A lower bound from overlapping impurity models for a cuboctahedron in the Hubbard model

The 12 sites have one orbital each, and the 24 bonds are 1–2–3, 4–5, 6–7, 8–9–10, 11–12, 1–3, 1–4, 1–5, 2–6, 2–8, 3–9, 3–10, 4–6, 4–7, 5–10, 5–12, 6–8, 7–11, 7–12, 8–11, 9–11 and 10–12. The Hamiltonian is H = −t Σ hᵢⱼ + U Σ nᵢ↑nᵢ↓, where hᵢⱼ = Σσ (c†ᵢσ cⱼσ + h.c.) hops along a bond. Here t = 1 and U = 4, so energies are in units of t.

We bound E₀, the lowest energy of this finite lattice model with 13 electrons, by writing H as small impurity models plus free electrons.

Bounds are rounded outwards (lower ones down, upper ones up). Gaps and their percentages come from the printed numbers.

The one-electron levels are −4, −2 (three times), 0 (three times) and 2 (five times), so 13 free electrons leave an open shell, with five in the three orbitals at 0. The best determinant found gives −6.210 and a Lanczos vector of spin 1/2 over 731,808 determinants gives E₀ ≤ −8.098. The difference, 1.888, serves as the correlation energy.

Let P be the spin-summed density matrix of free electrons at a temperature τ. For τ = 0.7, the best of seven tried for single sites, the chemical potential is 0.53 and the occupations, each rounded from its full value, are over 1.99, 1.95 (×3), 1.36 (×3) and 0.22 (×5). In P, site i is tied to just one other orbital, its bath fᵢ ∝ Σ Pᵢⱼcⱼ over j ≠ i. Since 4n↑n↓ = 2(n − 1)² + 2(n − 1), we take from H, for each site, the two-orbital piece 2(nᵢ − 1)² − vΣσ(c†ᵢσfᵢσ + h.c.) + a(nᵢ − 1) + b(Σσ f†ᵢσfᵢσ − 1), with fᵢ normalized. What remains has no interaction, and the lowest energies of all the parts add up to a lower bound, although the fᵢ overlap. A piece's lowest energy is taken over all electron numbers. Below, fᵢ is row i of 100P, rounded and without its smallest entries, for the first of the equivalent sites; v, a and b are tuned; and the slack is the piece's mean in the symmetry-averaged trial state less its bound.

sites | fᵢ ∝ | v | a | b | energy ≥ | slack
1, 2, 3, 4, 5, 6, 7, 8, 9, 10, 11, 12 | 36c₂ + 36c₃ + 36c₄ + 36c₅ − 14c₆ − 14c₁₀ − 7c₇ − 7c₈ − 7c₉ − 7c₁₂ | 0.88 | −1.06 | −0.57 | −1.0445 | 0.210

The 12 pieces add up to at least −12.534. H's one-body matrix less theirs has eigenvalues e = −0.1367, 1.7826 (three times), 1.7861 (three times) and 1.7981 (five times), and the remainder is Σ e(n − 1) over those orbitals, plus (U/2)(13 − 12) = 2. With 13 electrons Σ e(n − 1) is at least −0.208, so E₀ ≥ 2 − 0.208 − 12.534 = −10.742. The 12 pieces' slacks add up to 2.520, which is 95% of the 2.644 between this and the upper bound.

With P unrounded, τ sets how far the baths reach. A piece can also be a bond with its baths (orthogonalized to it and each other), any one-body terms and tuned shares of U. Each bound is found and verified in about 0.04 s for sites and 0.1 s for bonds, and gaps are shares of the correlation energy.

τ | neighbours' share of Σ Pᵢⱼ², i ≠ j | E₀ ≥ from 12 sites | gap | E₀ ≥ from 24 bonds | gap
0.1 | 81% | −11.314 | 170% | −10.419 | 123%
0.2 | 81% | −11.313 | 170% | −10.419 | 123%
0.3 | 82% | −11.296 | 169% | −10.398 | 122%
0.5 | 86% | −11.048 | 156% | −10.250 | 114%
0.7 | 90% | −10.726 | 139% | −10.081 | 105%
1 | 94% | −10.815 | 144% | −10.047 | 103%
2 | 99% | −10.869 | 147% | −10.099 | 106%

At τ = 1, the 56 connected triples with their baths (up to six orbitals, 12 s) give E₀ ≥ −9.357, a gap of 67%. Without baths, the bounds and gaps are −16.001 (419%) for sites, −15.166 (374%) for bonds, −11.419 (176%) for triples and −11.140 (161%) for connected sets of four. At best, −9.357 ≤ E₀ ≤ −8.098. At other U, the best of those temperatures give:

U | best determinant | E₀ ≤ | τ | E₀ ≥ from sites | gap | τ | E₀ ≥ from bonds | gap
0.5 | −18.2525 | −18.2832 | 0.1 | −18.5488 | 865% | 0.1 | −18.4905 | 675%
1 | −16.510 | −16.632 | 0.1 | −17.142 | 418% | 0.1 | −17.058 | 349%
2 | −13.043 | −13.528 | 0.1 | −14.805 | 263% | 0.1 | −14.582 | 217%
8 | 1.877 | −0.152 | 1 | −4.046 | 192% | 2 | −2.991 | 140%